Ground-state energy of soft matter in 8 dimensions with the flat-topped repulsion exp(−(r/1.26)⁴)

Identical classical particles lie in 8 dimensions at mean density 1, with the pair energy v(r) = exp(−(r/1.26)⁴). They may coincide. Bound e₀, the infimum of the energy per particle e over all periodic configurations, with any cell and any number of particles in it.

Bounds are rounded outwards (lower ones down, upper ones up). Unless stated otherwise, gaps come from the printed bounds, and shares of the gap are rounded so that they add up.

Poisson summation gives, for any smooth and rapidly falling radial h,
e = [ĥ(0) − h(0)]/2 + ½ Σ n (v − h)(r) + ½ Σ m ĥ(k),
where n is the mean number of partners at distance r, m ≥ 0 is the Bragg intensity at |k| > 0 (1 for each reciprocal vector of a lattice), and transforms use exp(−2πik·x). The first term is Cohn and Kumar's bound if h ≤ v and ĥ ≥ 0. Numerically v̂(0) = 51.57, and v̂ dips to −0.19 at k = 0.97, so h = v isn't allowed. The E₈ crystal has its first Bragg shell at 1.414, and putting that at the dip would take (1.414/0.97)⁸ = 20 particles per site.

The best trial crystal from a wider scan, and four of its rivals, with each pair on a site costing v(0) = 1. Both v and e use the unrounded r, and e covers all shells, with the tail bounded.
crystal | per site | first three r (n) on other sites | v(r) | e, at most
E₈ | 15 | 1.984 (3600), 2.806 (32400), 3.436 (100800) | 0.00214, 2.1×10⁻¹¹, <10⁻¹² | 10.85398
E₈ | 16 | 2 (3840), 2.828 (34560), 3.464 (107520) | 0.00175, 9.4×10⁻¹², <10⁻¹² | 10.8605
E₈ | 14 | 1.967 (3360), 2.782 (30240), 3.407 (94080) | 0.00264, 4.8×10⁻¹¹, <10⁻¹² | 10.9306
E₈ | 17 | 2.015 (4080), 2.85 (36720), 3.49 (114240) | 0.00144, 4.3×10⁻¹², <10⁻¹² | 10.9369
E₈ | 18 | 2.03 (4320), 2.87 (38880), 3.515 (120960) | 0.00119, 2.0×10⁻¹², <10⁻¹² | 11.073
Thick alternating slabs of two crystals do better: E₈ with 16 per site (volume 0.98 per particle, e ≤ 11.08182) and E₈ with 15 per site (volume 1.01 per particle, e ≤ 10.73763). The lever rule gives them 1/3 and 2/3 of the particles, so e₀ ≤ 10.85236.

A certificate of degree 3. With x = 0.5πr² and y = πk²/0.5, the transform takes x, x², x³ times e⁻ˣ to 4 − y, 20 − 10y + y², 120 − 90y + 18y² − y³ times 0.5^(−4) e⁻ʸ. So
h = (0.994 + 0.152x + 0.0661x² − 0.0147x³) e⁻ˣ has
ĥ = 0.5^(−4) (1.16 + 0.51y − 0.1985y² + 0.0147y³) e⁻ʸ.
Interval arithmetic proves h ≤ v and ĥ ≥ 0. It's nearly tight at r = 0 (v = 1.000, h = 0.9940), r = 2.02 (v = 0.001353, h = 0.001338) and k = 1.08 (ĥ = 0.00024). With ĥ(0) = 18.560 it gives e₀ ≥ 8.7.

Higher degrees, verified in the same way, with the best of five widths. Gaps are relative to the upper bound. The shells (uncertified) are the first with a weight over 0.001 in the relaxed optimum, the cheapest n, m ≥ 0 that obey Poisson's formula to that degree. No configuration need have them.
degree | x/πr² | r (n) | k (m) | lower bound | gap | seconds (for that width)
3 | 0.5 | 0 (11.4), 2.02 (4761) | 1.078 (390) | 8.89 | 18% | 0.03
7 | 0.5 | 0 (13.9), 1.998 (3907), 2.911 (5.32×10⁴) | 1.016 (262), 1.479 (3566) | 10.480 | 3.4% | 0.03
15 | 0.5 | 0 (14.4), 1.991 (3711), 2.822 (3.46×10⁴) | 1.005 (241), 1.425 (2253) | 10.8232 | 0.27% | 0.08
27 | 0.5 | 0 (14.4), 1.991 (3699), 2.815 (3.33×10⁴) | 1.005 (240), 1.421 (2163) | 10.84643 | 0.055% | 0.2
41 | 0.8 | 0 (14.4), 1.991 (3698), 2.815 (3.33×10⁴) | 1.005 (240), 1.421 (2160) | 10.84722 | 0.047% | 0.4
So 10.84722 ≤ e₀ ≤ 10.85236.

The gap, from unrounded values, shell by shell in the best trial state (within a slab, m is multiplied by its density):
crystal, per site | shell | n or m | share of gap
E₈, 16 | r = 0 | 15 | 0.1%
E₈, 16 | r = 1.995 | 3840 | 10.3%
E₈, 16 | k = 1.003 | 245 | 4.4%
E₈, 16 | k = 1.418 | 2204 | 1.4%
E₈, 15 | r = 0 | 14 | 0.2%
E₈, 15 | r = 1.986 | 3600 | 19.2%
E₈, 15 | k = 1.007 | 238 | 7.5%
E₈, 15 | k = 1.424 | 2139 | 2.4%
The density difference between the slabs, which is intensity near k = 0, supplies 44.8%. Farther shells supply 9.7%.

The last h also proves e₀ ≥ 11.34722ρ − 0.5 at every density ρ. If no two particles are closer than r₀, h ≤ v is only needed beyond it, and degree 41 gives e ≥ 10.8690 for r₀ = 0.05. So no configuration that keeps all particles 0.05 apart can reach e₀.